Bottom of the lowest band, from local energies, in an oblique lattice with plane group p2

A particle in the infinite continuum has H = −∇² + V, where

V = −2 C₁ − 2 C₂ + 0.8 C₃
C₁ = cos x
C₂ = cos y
C₃ = cos(x + y)

The coordinates are the phases bᵢ·r of the cell's reciprocal basis, so ∇² = ∂x² + 0.5∂x∂y + 2∂y², with energies in units of ħ²b₁²/2m. Reciprocal vectors G = (h, j) have integer entries, and |G|² = h² + 0.5hj + 2j². Bound the least energy E₀, which is measured from V's mean.

Bounds are rounded outwards (lower ones down, upper ones up). Percentages come from the printed numbers.

Term by term V ≥ −(2×1 + 2×1 + 0.8×1) = −4.8, and subdividing the cell proves V ≥ v = −3.21. To improve on E₀ ≥ −3.21, write H = (∇ + ∇S)†·(∇ + ∇S) + ε, with S real and periodic. Here ε = V + ∇²S − |∇S|² is the local energy of exp(−S). The first term is nonnegative and annihilates exp(−S), so min ε ≤ E₀ ≤ max ε (Barta).

Build S from C₁, C₂ and C₃. Each symmetrized wave C below has −∇²C = tC, so its coefficient in ∇Cᵢ·∇Cⱼ is that in CᵢCⱼ times (tᵢ + tⱼ − t)/2.

wave | t | size at most
C₁ | 1 | 1
C₂ | 2 | 1
C₃ | 3.5 | 1
C₄ = cos(x − y) | 2.5 | 1
C₅ = cos 2x | 4 | 1
C₆ = cos(2x + y) | 7 | 1
C₇ = cos 2y | 8 | 1
C₈ = cos(x + 2y) | 10 | 1
C₉ = cos(2x + 2y) | 14 | 1

C₁² = 1/2 + (1/2) C₅, so |∇C₁|² = 1/2 − (1/2) C₅
C₁C₂ = (1/2) C₄ + (1/2) C₃, so ∇C₁·∇C₂ = (1/8) C₄ − (1/8) C₃
C₁C₃ = (1/2) C₂ + (1/2) C₆, so ∇C₁·∇C₃ = (5/8) C₂ − (5/8) C₆
C₂² = 1/2 + (1/2) C₇, so |∇C₂|² = 1 − C₇
C₂C₃ = (1/2) C₁ + (1/2) C₈, so ∇C₂·∇C₃ = (9/8) C₁ − (9/8) C₈
C₃² = 1/2 + (1/2) C₉, so |∇C₃|² = 7/4 − (7/4) C₉

For S = s₁C₁ + s₂C₂ + s₃C₃, ε has mean −0.5 s₁² − s₂² − 1.75 s₃², and its terms include C₁ times −2 − s₁ − 2.25 s₂s₃, C₂ times −2 − 2 s₂ − 1.25 s₁s₃ and C₃ times 0.8 − 3.5 s₃ + 0.25 s₁s₂.

The coefficients −2, −1 and 8/35 would make ∇²S cancel V. Tuned for a term-by-term estimate, S = −0.41 C₁ − 0.46 C₂ + 0.24 C₃ gives
ε = −0.39645 − 1.3416 C₁ − 0.957 C₂ + 0.00715 C₃ − 0.04715 C₄ + 0.08405 C₅ − 0.123 C₆ + 0.2116 C₇ − 0.2484 C₈ + 0.1008 C₉.
The waves add up to at most 3.121 in size, so E₀ ≥ −3.52, which is no better than v.

Tuned for the true minimum, S = −0.81 C₁ − 0.58 C₂ + 0.17 C₃ gives
ε = −0.715025 − 0.96815 C₁ − 0.667875 C₂ + 0.32245 C₃ − 0.11745 C₄ + 0.32805 C₅ − 0.172125 C₆ + 0.3364 C₇ − 0.22185 C₈ + 0.050575 C₉.
At (0, 0), ε ≈ −1.83, and subdivision proves −1.84 ≤ ε ≤ 2.3 everywhere.

Since min ε is concave in S, it can be maximized numerically, and then proved by subdivision. The listed waves join S in order of their terms' sizes in the last ε above. The shortfall is measured from the upper end of −1.54258 ≤ E₀ ≤ −1.54257, which Ritz's method and a Schur complement give in 456 fully symmetric functions (the ground state is positive, so it has that symmetry).

waves in S | rounded coefficients of C₁, C₂, C₃ | E₀ ≥ | relative shortfall | time
C₁, C₂ and C₃ | −0.81, −0.57, 0.17 | −1.84 | 19% | 91 ms
+ C₅, C₇ | −0.80, −0.60, 0.17 | −1.83 | 19% | 0.1 s
+ C₄, C₆, C₈, C₉ | −1.0, −0.68, 0.20 | −1.630 | 5.7% | 0.2 s
+ 9 more from the previous row's ε | −1.1, −0.72, 0.21 | −1.575 | 2.1% | 0.3 s
+ 18 more from the previous row's ε | −1.2, −0.73, 0.21 | −1.5495 | 0.45% | 1.1 s

The dual of the first row minimizes the energy over densities subject only to the uncertainty relation ⟨−∇²⟩ ≥ (1/4) ⟨C₁⟩²/⟨1/2 − (1/2) C₅⟩ and those for other mixtures of C₁, C₂ and C₃. These means are uncertified:

mean of | relaxed density | ground state
C₁ | 0.70 | 0.70
C₂ | 0.58 | 0.52
C₃ | 0.20 | 0.28
−∇² | 0.55 | 0.68

Second-order perturbation theory gives −2²×(1/2)/1 − 2²×(1/2)/2 − 0.8²×(1/2)/3.5 ≈ −3.091, which is provably too low, by about 100% of |E₀|.